Counting the bound states of the Tietz potential

In the continuum in three dimensions, H = −∇² + V(r) (ħ = 1, mass ½), with V(r) = −400/(r(1 + r)²). For E = 0, −200 and −900, limit the number N(ℓ) of levels below E with angular momentum ℓ, and the total Σ(2ℓ + 1)N(ℓ).

Limits and their constants are rounded outwards to the digits shown (lower ones down, upper ones up), before being turned into whole counts; bounds on q may have an extra margin. The tables' limits come from the printed numbers.

In t = ln r, N(ℓ) counts the levels of −d²/dt² − q below −λ², where λ = ℓ + ½ and q = r²(E − V). At E = 0, q = 400r/(1 + r)², which peaks at r ≈ 1.0. As q ≤ 100.01 ≤ 10.5², only ℓ ≤ 9 can count (Hardy). Each nodal interval needs its own share of ∫q₊^p dt, where q₊ = max(q, 0) (Bargmann for p = 1, otherwise Glaser–Martin–Grosse–Thirring):
∫q₊ dt = 400, times 1/2, gives N ≤ 200.0/λ
∫q₊² dt = 80000/3 ≈ 26667, times 3/16, gives N ≤ 5000/λ³
∫q₊⁴ dt = 1280000000/7 ≈ 1.8286×10⁸, times 945/8192, gives N ≤ 21100000/λ⁷
∫√q₊ dt = 20π ≈ 62.832, times 2/π, gives N ≤ 40.01, as V is monotonic (Calogero–Cohn)
Solvable wells in t, with y ∝ r^b, give both limits. Pöschl and Teller's c + Ay/(1 + y)² has ⌈(√(A + b²/4) − 2√(λ² − c))/b − ½⌉ levels. A negative count means none. Interval arithmetic proves:
(a) Aimed at ℓ = 0, y = r allows q ≥ 400y/(1 + y)², so N ≥ ⌈19.506 − 2λ⌉.
(b) Aimed at ℓ = 0, y = r allows q ≤ 400y/(1 + y)², so N ≤ ⌈19.507 − 2λ⌉.
The table has the three integral limits that depend on λ, which are to be rounded down, and the lettered ones, which are to be rounded up. Then come the range that all the limits prove, Calogero and Cohn's included, and the true N from a validated node count.
ℓ | p=1 | p=2 | p=4 | (a) | (b) | proved | N
0 | 400 | 40000 | 2710000000 | 18.50 | 18.51 | 19 | 19
1 | 133.4 | 1490 | 1240000 | 16.50 | 16.51 | 17 | 17
2 | 80.0 | 320 | 34600 | 14.50 | 14.51 | 15 | 15
3 | 57.2 | 117 | 3280 | 12.50 | 12.51 | 13 | 13
4 | 44.5 | 54.9 | 565 | 10.50 | 10.51 | 11 | 11
5 | 36.4 | 30.1 | 139 | 8.50 | 8.51 | 9 | 9
6 | 30.8 | 18.3 | 43.1 | 6.50 | 6.51 | 7 | 7
7 | 26.7 | 11.9 | 15.9 | 4.50 | 4.51 | 5 | 5
8 | 23.6 | 8.15 | 6.59 | 2.50 | 2.51 | 3 | 3
9 | 21.1 | 5.84 | 3.03 | 0.50 | 0.51 | 1 | 1
The total is exactly 19 + 51 + 75 + 91 + 99 + 99 + 91 + 75 + 51 + 19 = 670. For ℓ ≤ 9, Bargmann alone allows 3960, and all the integrals 1888.

At E = −200, q = 200r(2/(1 + r)² − r), which peaks at r ≈ 0.31 and vanishes at 0.696. As q ≤ 53.04 ≤ 7.5², only ℓ ≤ 6 can count. The integrals are about 115.71, 4160.2, 8114100 and 24.435, so N ≤ 57.86/λ, 780.1/λ³, 936100/λ⁷ and 15.56.
Morse's c + A(2y − y²) has ⌈(√A − √(λ² − c))/|b| − ½⌉ levels.
(a) Aimed at ℓ = 0, y = r/0.31 allows q ≥ 53(2y − y²), so N ≥ ⌈6.780 − λ⌉.
(b) Aimed at ℓ = 0, y = (r/0.31)^(3/4) allows q ≤ 0.05 + 53(2y − y²), so N ≤ ⌈9.207 − 4√(λ² − 0.05)/3⌉.
ℓ | p=1 | p=2 | p=4 | (a) | (b) | proved | N
0 | 115.8 | 6250 | 120000000 | 6.28 | 8.62 | 7–9 | 7
1 | 38.6 | 232 | 54800 | 5.28 | 7.23 | 6–8 | 6
2 | 23.2 | 49.93 | 1540 | 4.28 | 5.89 | 5–6 | 5
3 | 16.6 | 18.2 | 146 | 3.28 | 4.55 | 4–5 | 4
4 | 12.9 | 8.57 | 25.1 | 2.28 | 3.22 | 3–4 | 3
5 | 10.6 | 4.69 | 6.15 | 1.28 | 1.88 | 2 | 2
6 | 8.91 | 2.85 | 1.91 | 0.28 | 0.55 | 1 | 1
The total, 140, is bracketed by 7 + 18 + 25 + 28 + 27 + 22 + 13 = 140 and 9 + 24 + 30 + 35 + 36 + 22 + 13 = 169.

At E = −900, q = 400r/(1 + r)² − 900r², which peaks at r ≈ 0.13 and vanishes at 0.274. As q ≤ 25.53 ≤ 5.5², only ℓ ≤ 4 can count. The integrals are about 52.244, 893.01, 400110 and 16.151, so N ≤ 26.13/λ, 167.5/λ³, 46160/λ⁷ and 10.29.
(a) Aimed at ℓ = 0, y = r/0.13 allows q ≥ 25(2y − y²), so N ≥ ⌈4.500 − λ⌉.
(b) Aimed at ℓ = 3, y = r/0.16 allows q ≤ 4.44 + 23(2y − y²), so N ≤ ⌈4.296 − √(λ² − 4.44)⌉ for λ² > 4.44.
(c) Aimed at ℓ = 0, y = (r/0.13)^(3/4) allows q ≤ 0.07 + 26(2y − y²), so N ≤ ⌈6.299 − 4√(λ² − 0.07)/3⌉.
ℓ | p=1 | p=2 | p=4 | (a) | (b) | (c) | proved | N
0 | 52.3 | 1340 | 5910000 | 4.00 | none | 5.74 | 4–6 | 5
1 | 17.5 | 49.7 | 2710 | 3.00 | none | 4.34 | 3–5 | 4
2 | 10.5 | 10.8 | 75.7 | 2.00 | 2.96 | 2.99 | 2–3 | 3
3 | 7.47 | 3.91 | 7.18 | 1.00 | 1.51 | 1.65 | 1–2 | 2
4 | 5.81 | 1.84 | 1.24 | 0.00 | 0.32 | 0.31 | 0–1 | 1
The total, 55, is bracketed by 4 + 9 + 10 + 7 = 30 and 6 + 15 + 15 + 14 + 9 = 59.